A spin-7 Bose gas with collision energies 0, 5, 6, 9, 4, 8, 2, 7: bounds for all particle numbers

N bosons of spin f = 7 share one spatial mode, so each has 15 states. With n_F the number of pairs of total spin F = 0, 2, 4, 6, 8, 10, 12, 14,
H = 5 n₂ + 6 n₄ + 9 n₆ + 4 n₈ + 8 n₁₀ + 2 n₁₂ + 7 n₁₄.
Bound the ground-state energy E_N for every N, and the energy per pair e = lim 2E_N/N².

Bounds are rounded outwards (lower ones down, upper ones up), and the certificate's constant and x_F terms down. Gaps and percentages come from the printed numbers, and pair fractions are rounded to sum to 1.

The energy per pair is linear in the fractions x_F of pairs with each F, and any condensate bounds it from above. In one Zeeman state the x_F are squared Clebsch–Gordan coefficients, and the energies are about 7 for |7⟩, 4.593 for |6⟩, 6.088 for |5⟩, 5.385 for |4⟩, 6.280 for |3⟩, 6.042 for |2⟩, 5.879 for |1⟩ and 5.514 for |0⟩. The lowest has x = (0, 0, 0, 0, 0, 0, 13/27, 14/27). Among all superpositions of two Zeeman states, the following have the two lowest interior minima. The state √p |6⟩ + √(1 − p) |1⟩ has at most (124/27) p² + 5.8792 (1 − p)² + 6.4458 p(1 − p), which is at most 4.127 at p = 33/50. The state √p |6⟩ + √(1 − p) |0⟩ has at most (124/27) p² + 5.5139 (1 − p)² + 8.3611 p(1 − p), which is at most 4.496 at p = 0.764. Varying all 15 amplitudes gives e ≤ 4.060, with x ≈ (0, 0.030, 0.004, 0.016, 0.236, 0.005, 0.441, 0.268).

For k = 1, …, 14, the rank-k multipole's square, N + 2 Σ R_k(F) n_F with the 6j symbol R_k(F) = 15{7 7 F; 7 7 k}, isn't negative. So G_k = Σ R_k(F) x_F ≥ −1/(N − 1), which tends to 0. Minimizing over the x_F under such conditions bounds e from below. Start from e ≥ 0 at x₀ = 1, and each time impose the violated one that gains most. Only the closest runners-up are named, and bounds come from the unrounded minima.
1. G₃ = (−18564 x₀ − 12867 x₂ − 2549 x₄ + 6405 x₆ + 7890 x₈ + 81 x₁₀ − 8567 x₁₂ + 8281 x₁₄)/18564 is −1 there. Imposing G₃ ≥ 0 gives e ≥ 2.806, at x₀ ≈ 0.298 and x₈ ≈ 0.702. In its place, G₁₃ (which was −1.0) would give 1.999, G₁₁ (which was −1.0) would give 1.986 and G₉ (which was −1.0) would give 1.831.
2. G₉ ≈ −x₀ + 0.4508 x₂ − 0.2781 x₄ + 0.2069 x₆ − 0.2348 x₈ + 0.3669 x₁₀ + 0.0921 x₁₂ + 0.0015 x₁₄ is −0.463 there. Imposing G₉ ≥ 0 gives e ≥ 3.906, at x₈ ≈ 0.4287, x₁₀ ≈ 0.1749 and x₁₂ ≈ 0.3964. In its place, G₅ (which was −0.55) would give 3.542, G₁ (which was −0.55) would give 3.040 and G₁₃ (which was −0.26) would give 3.017.
3. G₂ = (12376 x₀ + 10423 x₂ + 6286 x₄ + 973 x₆ − 3932 x₈ − 6269 x₁₀ − 3302 x₁₂ + 8281 x₁₄)/12376 is −0.331 there. Imposing G₂ ≥ 0 gives e ≥ 3.980, at x₈ ≈ 0.2082, x₁₀ ≈ 0.0113, x₁₂ ≈ 0.4812 and x₁₄ ≈ 0.2993. In its place, G₅ (which was −0.060) would give 3.941.
4. G₄ ≈ x₀ + 0.50792 x₂ − 0.19595 x₄ − 0.43072 x₆ + 0.00427 x₈ + 0.39293 x₁₀ − 0.1796 x₁₂ + 0.25826 x₁₄ is −0.0038 there. Imposing G₄ ≥ 0 gives e ≥ 3.982, at x₂ ≈ 0.008, x₈ ≈ 0.220, x₁₀ ≈ 0.011, x₁₂ ≈ 0.471 and x₁₄ ≈ 0.290.
All 14 now hold. As Σ x_F = 1,
5 x₂ + 6 x₄ + 9 x₆ + 4 x₈ + 8 x₁₀ + 2 x₁₂ + 7 x₁₄ ≥ 3.9823 + 6.1063 G₃ + 10.676 G₉ + 0.22867 G₂ + 0.48134 G₄ + 12.0899 x₀ + 5.8033 x₄ + 0.8917 x₆,
so for every N, 3.9823 N(N − 1) − 17.49231 N ≤ 2E_N ≤ 4.060 N(N − 1). This certificate is rounded.

Unrounded, the best condensate has, for k ≤ 8, G₁ ≈ 0.28, G₂ ≈ 0.013, G₃ ≈ 0.00013, G₄ ≈ 0.00060, G₅ ≈ 0.039, G₆ ≈ 0.23, G₇ ≈ 0.22, G₈ ≈ 0.034. With its energy rounded up to 4.060, the excess of 0.0777 over 3.9823 comes from the certificate's terms (multiplier times value in the unrounded state), led by 10.676·0.00334 for G₉ (46%), 5.8033·0.00396 for x₄ (30%), 0.8917·0.0160 for x₆ (18%) and 0.22867·0.0126 for G₂ (4%).

Any q of the bosons have at least the q-particle ground energy, so that energy per pair also bounds e. It can be taken for the plain H, or after subtracting the best multiples of the G_k.
q | levels | e ≥, plain | e ≥, with G_k | gap | time
2 | 8 | 0.000 | 3.982 | 4.7% | 2 ms
3 | 32 | 2.990 | 3.982 | 4.7% | 0.2 s
4 | 126 | 3.313 | 3.982 | 4.7% | 0.6 s
Gaps are shares of 137/24 − 4.060, the gain over the mean pair energy. So 3.982 ≤ e ≤ 4.060. With the energy capped at that upper bound, the linear program proves that the optimal condensate has x₀ ≤ 0.006 and a spin per boson, √(56 G₁), of 2.97 to 4.93.

At finite N, the bounds on E_N are:
N | ≥ (same certificate) | ≥ (linear program at this N) | ≤ (diagonalization) | ≤ (condensate)
4 | −11.1 | 12.3 | 19.9 | 24.4
5 | −4.0 | 23.1 | 35.7 | 40.6
6 | 7.2 | 37.0 | 55.2 | 60.9
8 | 41.5 | 76.0 | 106.2 | 113.7